Casimir bounds for a Heisenberg magnet on an infinite decorated chain of four sites per cell

Site i has spin sᵢ and spin vector Sᵢ (ħ = 1). H is the sum of h over all shifts of the site numbers by multiples of 4. Enclose the ground-state energy per cell, e₀, for
  (a) h = 2S₁·S₃ + 2S₁·S₄ + S₂·S₃ + S₂·S₅ + S₂·S₆ + S₂·S₇ + S₃·S₄, with all spins 1/2
  (b) h = 3S₁·S₃ + S₁·S₄ + 3S₂·S₃ + 2S₂·S₅ + 3S₂·S₆ + S₂·S₇ + S₃·S₄, with all spins 1/2
  (c) h = S₁·S₃ + S₁·S₄ + S₂·S₃ + S₂·S₅ + S₂·S₆ + S₂·S₇ + S₃·S₄, with all spins 1/2

Bounds are rounded outwards (lower ones down, upper ones up). Percentages come from the rounded numbers as printed.

(a) Giving each term its own lowest eigenvalue, e₀ ≥ −27/4. Larger blocks can do better, and the addition of angular momenta solves some of them. Translates of a term count as the same term.

If the spins of two groups of sites add up to p ≥ q, the scalar product of their spin vectors is at least −q(p + 1). Allowing stars (a site with some of its neighbours), write h as the sum of the left sides in
  S₁·(S₃ + S₄) ≥ −(1/2)·2 = −1
  (1/2)S₅·(S₂ + S₇ + S₈) ≥ −(1/2)·(1/2)·(5/2) = −5/8
  (1/2)S₆·(S₂ + S₇ + S₉ + S₁₀ + S₁₁) ≥ −(1/2)·(1/2)·(7/2) = −7/8
  (1/2)S₇·(S₂ + S₅ + S₆ + S₈) ≥ −(1/2)·(1/2)·3 = −3/4
  (1/2)S₄·(S₁ + S₃) ≥ −(1/2)·(1/2)·2 = −1/2
The shared terms add up: 1 + 1/2 + 1/2 = 2 for S₁·S₃, S₁·S₄; 1/2 + 1/2 = 1 for S₂·S₅, S₂·S₃, S₂·S₇, S₃·S₄; (1/2)·2 = 1 for S₂·S₆. So e₀ ≥ −15/4 = −3.75.

Over all pairs of a group with total spin S, Σ Sᵢ·Sⱼ = [S(S+1) − Σ sᵢ(sᵢ+1)]/2. Allowing fully connected groups, write h as the sum of the left sides in
  S₅·(S₂ + S₇ + S₈) ≥ −(1/2)·(5/2) = −5/4
  S₁·S₃ + S₁·S₄ + S₃·S₄ ≥ (3/4 − 3·(3/4))/2 = −3/4
  S₂·S₆ + S₂·S₇ + S₆·S₇ ≥ −3/4
Here 1 + 1 = 2 for S₁·S₃, S₁·S₄. So e₀ ≥ −11/4 = −2.75. Allowing bipartite blocks (two groups with every bond between them) gains nothing.

For an upper bound, take the state, repeated every four sites, with
  the singlets S₁·S₄ = S₂·S₃ = −3/4
A bond between separate factors of the state gives ⟨Sᵢᶻ⟩⟨Sⱼᶻ⟩. This gives ⟨h⟩ = 2·(−3/4) − 3/4 = −9/4 = −2.25.

Hence −2.75 ≤ e₀ ≤ −2.25, a gap of 22% of the trial energy's depth below the spectrum's mean (at 0). A ring of 12 sites gives −2.478 (uncertified).

(b) Term by term, e₀ ≥ −21/2.

Allowing stars, write h as the sum of the left sides in
  (1/2)S₁·S₃ ≥ −(1/2)·(1/2)·(3/2) = −3/8
  (1/2)S₁·(S₃ + S₄) ≥ −1/2
  (1/2)S₅·(S₂ + S₇ + S₈) ≥ −5/8
  (1/2)S₆·(S₂ + S₇ + S₉ + S₁₀) ≥ −3/4
  S₆·(S₂ + S₇ + S₉ + S₁₀ + S₁₁) ≥ −(1/2)·(7/2) = −7/4
  (1/2)S₃·(S₁ + S₂) ≥ −1/2
  S₃·(S₁ + S₂ + S₄) ≥ −5/4
Here 1/2 + 1/2 + 1/2 + 1/2 + 1 = 3 for S₁·S₃; 1/2 + 1/2 = 1 for S₁·S₄; 1/2 + 1/2 + 1 = 2 for S₂·S₅; (1/2)·2 + 1·2 = 3 for S₂·S₆; 1/2 + 1 + 1/2 + 1 = 3 for S₂·S₃. So e₀ ≥ −23/4 = −5.75.

Allowing fully connected groups, write h as the sum of the left sides in
  (4/3)S₆·(S₂ + S₇ + S₉ + S₁₀) ≥ −(4/3)·(1/2)·3 = −2
  (4/3)S₃·(S₁ + S₂) ≥ −(4/3)·(1/2)·2 = −4/3
  S₁·S₃ + S₁·S₄ + S₃·S₄ ≥ −3/4
  (2/3)[S₂·S₅ + S₂·S₇ + S₅·S₇] ≥ (2/3)(3/4 − 3·(3/4))/2 = −1/2
  (1/3)[S₂·S₆ + S₂·S₇ + S₆·S₇] ≥ (1/3)(3/4 − 3·(3/4))/2 = −1/4
Here (4/3)·2 + 1/3 = 3 for S₂·S₆; 4/3 + 4/3 + 1/3 = 3 for S₂·S₃; 4/3 + 2/3 = 2 for S₂·S₅; 4/3 + 1 + 2/3 = 3 for S₁·S₃; 2/3 + 1/3 = 1 for S₂·S₇. So e₀ ≥ −29/6 ≥ −4.8334. Allowing bipartite blocks gains nothing.

For an upper bound, take the state, repeated every eight sites, with
  S₉ + S₁₀ (spin 1) and S₆ + S₁₁ (spin 1) coupled to spin 0, with scalar product −2
  the singlet S₅·S₇ = −3/4
  S₄ᶻ = S₈ᶻ = 1/2
In a group of sites at its largest spin p, Sᵢ acts as sᵢ/p times the group's spin, and an inner bond gives sᵢsⱼ. Two cells give e₀ ≤ [3·(−1/2) + 3·(−1/2) + 3·(−3/4) + 2·(−1/2) + 3·(−1/2) + 1/4]/2 = −15/4 = −3.75.

Hence −4.8334 ≤ e₀ ≤ −3.75, a gap of 29% of the trial energy's depth below the spectrum's mean (at 0). A ring of 12 sites gives −3.943.

(c) Term by term, e₀ ≥ −21/4.

Allowing stars, write h as the sum of the left sides in
  (1/2)S₅·(S₂ + S₇ + S₈) ≥ −5/8
  (1/2)S₆·(S₂ + S₇ + S₉ + S₁₀ + S₁₁) ≥ −(1/2)·(1/2)·(7/2) = −7/8
  (1/2)S₇·(S₂ + S₅ + S₆ + S₈) ≥ −3/4
  (1/2)S₄·(S₁ + S₃) ≥ −1/2
Here 1/2 + 1/2 = 1 for S₂·S₅, S₁·S₃, S₁·S₄, S₂·S₃, S₂·S₇, S₃·S₄; (1/2)·2 = 1 for S₂·S₆. So e₀ ≥ −11/4 = −2.75.

Allowing fully connected groups, write h as the sum of the left sides in
  (1/2)S₂·(S₃ + S₅ + S₇) ≥ −5/8
  (1/2)S₆·(S₂ + S₇ + S₉ + S₁₀ + S₁₁) ≥ −7/8
  S₁·S₃ + S₁·S₄ + S₃·S₄ ≥ −3/4
Here 1/2 + 1/2 = 1 for S₂·S₃, S₂·S₅, S₂·S₇; (1/2)·2 = 1 for S₂·S₆. So e₀ ≥ −9/4 = −2.25. Allowing bipartite blocks gains nothing.

For an upper bound, take the state, repeated every four sites, with
  S₅ + S₇ (spin 1) and S₂ + S₈ (spin 1) coupled to spin 0, with scalar product −2
This gives ⟨h⟩ = 1/4 − 1/2 − 1/2 − 1/2 − 1/2 = −7/4 = −1.75.

Hence −2.25 ≤ e₀ ≤ −1.75, a gap of 29% of the trial energy's depth below the spectrum's mean (at 0). A ring of 12 sites gives −1.819.